Bounds on the charge dispersion of a superconducting island with Josephson energy −20 cos φ + 3 cos 2φ + 25 cos 6φ

A superconducting island has H = 4(n − g)² + V in units of its charging energy e²/2C, with V = −20 cos φ + 3 cos 2φ + 25 cos 6φ. The phase φ has period 2π, and n = −i d/dφ counts Cooper pairs, with no cut-off. The offset charge is g. Bound the charge dispersion, Δ, which is the ground energy at g = ½ minus that at g = 0.

Bounds, including derived ones, are rounded outwards (lower ones down, upper ones up). The relative width of Δ's interval comes from the printed numbers.

Gauging g away makes ψ periodic at g = 0 and antiperiodic at g = ½. Let E₀ be the lowest periodic level, and E₊ and E₋ the lowest even and odd antiperiodic ones, so that Δ = min(E₊, E₋) − E₀. In z = cos φ, V = 800z⁶ − 1200z⁴ + 456z² − 20z − 28. Each of these states has the sign of a known function G, so μₜ = ∫zᵗ Gψ dφ are moments of a positive measure (Handy and Bessis). Write (H − E)Gh = GR, with primes for d/dz. Then ∫GRψ = 0 for h = zᵗ is their recursion, and their Hankel minors are nonnegative.
For E₀, with G = 1 and μ₀ = 1:
  R = (4z² − 4)h″ + 4zh′ + (800z⁶ − 1200z⁴ + 456z² − 20z − 28 − E)h
  800μₜ₊₆ − 1200μₜ₊₄ + 456μₜ₊₂ − 20μₜ₊₁ + [4(t² − 7) − E]μₜ − 4t(t − 1)μₜ₋₂ = 0
  μ₆ = (28 + E + 20μ₁ − 456μ₂ + 1200μ₄)/800
  μ₇ = (24μ₁ + Eμ₁ + 20μ₂ − 456μ₃ + 1200μ₅)/800
  μ₈ = (100 + 3E + 60μ₁ − 1344μ₂ + 2Eμ₂ + 40μ₃ + 2688μ₄)/1600
  μ₄μ₆ − μ₅² = (28μ₄ + Eμ₄ + 20μ₁μ₄ − 456μ₂μ₄ + 1200μ₄² − 800μ₅²)/800 ≥ 0
For E₊, with G = cos(φ/2) and μ₀ = 1:
  R = (4z² − 4)h″ + (8z − 4)h′ + (800z⁶ − 1200z⁴ + 456z² − 20z − 27 − E)h
  800μₜ₊₆ − 1200μₜ₊₄ + 456μₜ₊₂ − 20μₜ₊₁ + [(4t² + 4t − 27) − E]μₜ − 4tμₜ₋₁ − 4t(t − 1)μₜ₋₂ = 0
  μ₆ = (27 + E + 20μ₁ − 456μ₂ + 1200μ₄)/800
  μ₇ = (4 + 19μ₁ + Eμ₁ + 20μ₂ − 456μ₃ + 1200μ₅)/800
  μ₈ = (97 + 3E + 76μ₁ − 1362μ₂ + 2Eμ₂ + 40μ₃ + 2688μ₄)/1600
  μ₄μ₆ − μ₅² = (27μ₄ + Eμ₄ + 20μ₁μ₄ − 456μ₂μ₄ + 1200μ₄² − 800μ₅²)/800 ≥ 0
For E₋, with G = sin(φ/2) and μ₀ = 1:
  R = (4z² − 4)h″ + (8z + 4)h′ + (800z⁶ − 1200z⁴ + 456z² − 20z − 27 − E)h
  800μₜ₊₆ − 1200μₜ₊₄ + 456μₜ₊₂ − 20μₜ₊₁ + [(4t² + 4t − 27) − E]μₜ + 4tμₜ₋₁ − 4t(t − 1)μₜ₋₂ = 0
  μ₆ = (27 + E + 20μ₁ − 456μ₂ + 1200μ₄)/800
  μ₇ = (−4 + 19μ₁ + Eμ₁ + 20μ₂ − 456μ₃ + 1200μ₅)/800
  μ₈ = (97 + 3E + 44μ₁ − 1362μ₂ + 2Eμ₂ + 40μ₃ + 2688μ₄)/1600
  μ₄μ₆ − μ₅² = (27μ₄ + Eμ₄ + 20μ₁μ₄ − 456μ₂μ₄ + 1200μ₄² − 800μ₅²)/800 ≥ 0

An h with R > 0 contradicts this, and so excludes E. For G = 1 and E = −11,
  h = z⁸ + 20z⁷ − 26z⁵ + 4.3z³ − z² − 3z + 0.15
  h′ = 8z⁷ + 140z⁶ − 130z⁴ + 12.9z² − 2z − 3
  h″ = 56z⁶ + 840z⁵ − 520z³ + 25.8z − 2
  R = 800z¹⁴ + 16000z¹³ − 1200z¹² − 44800z¹¹ + 456z¹⁰ + 43740z⁹ − 961z⁸ − 15836z⁷ + 1616z⁶ + 42.8z⁵ − 722z⁴ + 813.7z³ + 129.4z² − 67.2z + 5.45
R is positive for −1 < z < 1, with minimum 0.48 at z ≈ 0.128. Here h changes sign at z ≈ 0.0494. Kept only where h < 0, so that hR < 0, the test function is a trial state of energy below E, so E₀ < −11.
For G = cos(φ/2) and E = −20,
  h = −z⁶ − 10z⁵ + 14z⁴ − 2.4z² − 1.4z + 1.67
  h′ = −6z⁵ − 50z⁴ + 56z³ − 4.8z − 1.4
  h″ = −30z⁴ − 200z³ + 168z² − 4.8
  R = −800z¹² − 8000z¹¹ + 12400z¹⁰ + 12000z⁹ − 19176z⁸ − 5660z⁷ + 10639z⁶ + 294z⁵ − 1756.4z⁴ − 14.4z³ + 76.72z² − 15.6z + 13.11
R is positive for −1 < z < 1, with minimum 0.13 at z ≈ 0.882. As h > 0 too, the local energy E + R/h exceeds E, and E₊ > −20 (Barta).
The table has the best bounds found as more moments are used, each with an exactly checked h. Diagonalization guides the search for E.

moments up to | E₀ | E₊ | E₋ | Δ | seconds
z⁶ | [−41.0, 48.2] | [−39.9, 49.1] | [−39.9, 49.1] | ≤ 90.1 | 0.2
z⁸ | [−37.7, 13.4] | [−37.7, 12.6] | [−28.3, 22.0] | ≤ 50.3 | 0.2
z¹⁰ | [−37.1, 12.6] | [−31.8, 10.6] | [−16.7, 20.4] | ≤ 47.7 | 0.2
z¹² | [−18.8, 7.3] | [−18.1, −7.4] | [−13.7, 15.0] | ≤ 11.4 | 0.2
z¹⁶ | [−16.8, −12.8] | [−16.4, −13.2] | [−7.3, −5.0] | ≤ 3.6 | 0.3
z²⁰ | [−14.91, −14.78] | [−14.91, −14.78] | [−6.20, −5.98] | ≤ 0.13 | 0.5
z²⁴ | [−14.852, −14.839] | [−14.8471, −14.8424] | [−6.091, −6.070] | ≤ 0.0096 | 0.7
z²⁸ | [−14.84568, −14.84486] | [−14.84492, −14.84435] | [−6.08148, −6.08113] | ≤ 0.00133 | 1
z³² | [−14.8452729, −14.8452659] | [−14.8446447, −14.8446375] | [−6.081305, −6.081289] | [0.0006212, 0.0006354] | 1
z⁴⁰ | [−14.845269405, −14.845269388] | [−14.844641112, −14.844641100] | [−6.081296745, −6.081296738] | [0.000628276, 0.000628305] | 3

The last interval for Δ has a width of 4.6×10⁻⁵ times its midpoint. At g = ½ the ground state is even about φ = 0 in this gauge, and the first excitation energy lies in [8.763344355, 8.763344374].

The same method gives Δ as the capacitance is scaled, with V and the unit of energy kept. The factors 2 and 3 were not tried, as diagonalization gives too small a Δ there.

factor | Δ
0.5 | [0.02625952, 0.02626035]
1 | [0.000628276, 0.000628305]